Delsarte–Yudin bounds for 113 particles on the sphere S³ with the Yukawa repulsion exp(−6r)/r

N = 113 classical particles lie on the unit sphere in ℝ⁴, and r is the chord between two. The energy E sums exp(−6r)/r over all 6328 pairs, and E₀ is its minimum.

Bounds are rounded outwards (lower ones down, upper ones up). Gaps come from the printed bounds, and shares of the gap are rounded so that they add up.

Write exp(−6r)/r as f(t), with t = x·y = 1 − r²/2. The zonal polynomials of S³ are P₁ = t, P₂ = (4t² − 1)/3, P₃ = 2t³ − t, P₄ = (16t⁴ − 12t² + 1)/5, P₅ = (16t⁵ − 16t³ + 3t)/3, P₆ = (64t⁶ − 80t⁴ + 24t² − 1)/7, … By the addition theorem, each structure factor S_k = 1 + (2/113) Σ_pairs P_k(t) is a sum of squares. For h = Σ c_k P_k,
E = 6384.5 c₀ − 56.5 h(1) + Σ_pairs (f − h) + 56.5 Σ_(k≥1) c_k S_k,
so E₀ ≥ 6384.5 c₀ − 56.5 h(1) if h ≤ f and c₁, c₂, … ≥ 0.

Where should h touch f? The uniform moments are ⟨t^j⟩ = 0, 1/4, 0, 1/8, 0, 5/64, 0, 7/128, 0, … If S₁ to S_m vanished, a particle's 112 partners would have Σ t^j = 113⟨t^j⟩ − 1 = −1, 109/4, −1, 105/8, −1, 501/64, −1, 663/128, −1, … up to j = m. Rule m, the Gauss or Radau quadrature for these sums, puts w partners at each root t of a polynomial. As f's derivatives are nonnegative, its Hermite interpolant there is an h ≤ f. Each has c_k ≥ 0, and proves E₀ ≥ 56.5 Σ w f. The last column is the rule's own 1 + Σ w P_(m+1)(t), which no real configuration can make negative. The table skips some m, and its entries are calculated from the unrounded t and w.
m | polynomial | t (w) | f(t) | lower bound | S_(m+1)
1 | 112t + 1 | −0.009 (112) | 0.0001400 | 0.8 | −36
2 | (t + 1)(148t − 35) | −1 (22.23), 0.236 (89.77) | 3.072×10⁻⁶, 0.0004876 | 2.4 | −40
3 | 144t² + 4t − 35 | −0.507 (55.44), 0.479 (56.56) | 1.724×10⁻⁵, 0.002148 | 6.9 | −21
4 | (t + 1)(210t² − 62t − 35) | −1 (7.87), −0.286 (61.86), 0.582 (42.27) | 3.072×10⁻⁶, 4.121×10⁻⁵, 0.004524 | 10.9 | −22
5 | 198t³ + 12t² − 95t − 2 | −0.713 (27.4), −0.021 (55.34), 0.674 (29.26) | 8.108×10⁻⁶, 0.0001322, 0.009725 | 16.5 | −14
7 | 1328t⁴ + 160t³ − 936t² − 60t + 73 | −0.815 (14.86), −0.332 (39.23), 0.267 (40.31), 0.760 (17.6) | 5.684×10⁻⁶, 3.420×10⁻⁵, 0.0005783, 0.02259 | 23.86 | −8.8
9 | 928t⁵ + 240t⁴ − 832t³ − 144t² + 138t + 9 | −0.875 (8.5), −0.533 (25.84), −0.063 (35.61), 0.418 (29.09), 0.795 (12.96) | 4.642×10⁻⁶, 1.562×10⁻⁵, 0.0001090, 0.001428, 0.03337 | 27.020 | −3.9
10 | (t + 1)(8256t⁵ − 80t⁴ − 6880t³ + 48t² + 1032t − 3) | −1 (1.02), −0.797 (12.47), −0.441 (26.73), 0.003 (32.96), 0.445 (26.52), 0.799 (12.3) | 3.072×10⁻⁶, 6.053×10⁻⁶, 2.224×10⁻⁵, 0.0001480, 0.001709, 0.03525 | 27.375 | −0.26
11 | 1408t⁶ + 1344t⁵ − 1200t⁴ − 1120t³ + 192t² + 168t − 1 | −0.984 (1.36), −0.788 (12.59), −0.434 (26.59), 0.006 (32.76), 0.446 (26.42), 0.799 (12.28) | 3.234×10⁻⁶, 6.258×10⁻⁶, 2.279×10⁻⁵, 0.0001502, 0.001720, 0.03531 | 27.384 | 11
At m = 12, the rule has a root outside (−1, 1). Rule 11 has S₁₃ = 1.6, S₁₄ = −5.3, S₁₅ = 0.66, S₁₆ = 0.97, S₁₇ = 0.81.

For an explicit h of degree 5, round the nodes to −0.7, −0.7, 0, 0, 0.7, 0.7 (doubled where h is tangent). Calculated unrounded and shown to 5 decimals, f's divided differences are
order 0: 0.00001, 0.00001, 0.00015, 0.00015, 0.01237, 0.01237
order 1: 0.00003, 0.0002, 0.00069, 0.01747, 0.11647
order 2: 0.00024, 0.00071, 0.02397, 0.14143
order 3: 0.00067, 0.01661, 0.16781
order 4: 0.01139, 0.108
order 5: 0.06901
h = 0.00001 + 0.00003(t + 0.7) + 0.00024(t + 0.7)² + 0.00067(t + 0.7)²t + 0.01139(t + 0.7)²t² + 0.06901(t + 0.7)²t²(t − 0.7)
= 0.00015 + 0.00069t − 0.01691t² − 0.0172t³ + 0.05969t⁴ + 0.06901t⁵
= 0.00338 + 0.01366 P₁ + 0.02089 P₂ + 0.0259 P₃ + 0.01865 P₄ + 0.01294 P₅.
Here f − h = (t + 0.7)²t²(t − 0.7)² f⁽⁶⁾(ξ)/720 ≥ 0, h(1) = 0.0954 and E₀ ≥ 16.

Rule 11 violates S₁₄ ≥ 0. Linear programs go further, with h ≤ f proved in interval arithmetic.
degree | k > 11 held at S_k ≈ 0 | nearest shells t (w) with w ≥ 0.01, uncertified | lower bound | next S_k ≤ −0.002 (k ≤ 32) | seconds
14 | 14 | 0.043 (28.47), 0.454 (25.46), 0.8 (12.16) | 27.436 | S₁₅ = −3.1 | 0.08
15 | 13, 14, 15 | 0.098 (20.83), 0.46 (24.46), 0.801 (12.07) | 27.468 | S₁₆ = −3.4 | 0.07
16 | 13, 14, 15, 16 | 0.195 (13.71), 0.473 (22.34), 0.802 (11.93) | 27.514 | S₁₇ = −2.7 | 0.1
17 | 13, 14, 15, 16, 17 | 0.268 (12.52), 0.485 (19.79), 0.802 (11.83) | 27.545 | S₁₈ = −1.3 | 0.06
32 | 13, 14, 15, 16, 17, 18, 21, 22, 25, 26, 27, 28 | 0.299 (12.59), 0.492 (18.33), 0.802 (11.79) | 27.555 | – | 0.1

The best of 1000 numerical descents has, numerically, 11 kinds of site, with t from −0.998 to 0.829. Its verified energy gives 27.555 ≤ E₀ ≤ 27.802. Relative to the upper bound, the gap is 97% at degree 1, 91% at 2, 75% at 3, 61% at 4, 41% at 5, 14% at 7, 2.8% at 9, 1.5% at 10, 1.5% at 11, 1.3% at 14, 1.2% at 15, 1.0% at 16, 0.92% at 17 and 0.89% at 32.

Of the remaining gap of 0.247, Σ (f − h) supplies 39.9% (all shares are uncertified, and from unrounded values). Here the trial's pairs are assigned to the relaxed optimum's nearest shell in t, for the first 7 of 12:
r | partners, relaxed | partners, trial | share of gap
0.629 | 11.8 | 11.79 | 33.5%
1.008 | 18.3 | 18.04 | 5.9%
1.184 | 12.6 | 13.42 | 0.4%
1.420 | 25.0 | 24.32 | 0.1%
1.504 | 3.39 | 3.26 | under 0.1%
1.623 | 11.0 | 12.11 | under 0.1%
1.737 | 16.3 | 15.68 | under 0.1%
The S_k supply 60.1%, with 23.4% from those that the next table leaves out. Forbidding P_k at degree 32 adds the last column to the relative gap. A 0 means zero within the solvers' tolerance.
k | c_k | relaxed S_k | trial S_k | share of gap | loss
1 | 0.0252 | 0 | 0.00029 | 0.2% | 99%
2 | 0.0442 | 0 | 0.0017 | 1.7% | 93%
7 | 0.0284 | 0 | 0.0096 | 6.2% | 23%
9 | 0.00721 | 0 | 0.032 | 5.4% | 5.1%
10 | 0.00200 | 0 | 0.36 | 16.3% | 0.63%
11 | 0 | 2.1 | 1.8 | 0% | 0
12 | 0 | 7.1 | 6.5 | 0% | 0
13 | 0.000724 | 0 | 0.26 | 4.2% | 0.13%
14 | 0.00128 | 0 | 0.092 | 2.7% | 0.41%

No slack term can exceed the gap, so a ground state has every r ≥ 0.32 (by interval bounds on the last f − h; the trial's least is 0.584) and S₁ ≤ 0.247/(56.5c₁) ≤ 0.18, or |Σx| ≤ 4.6.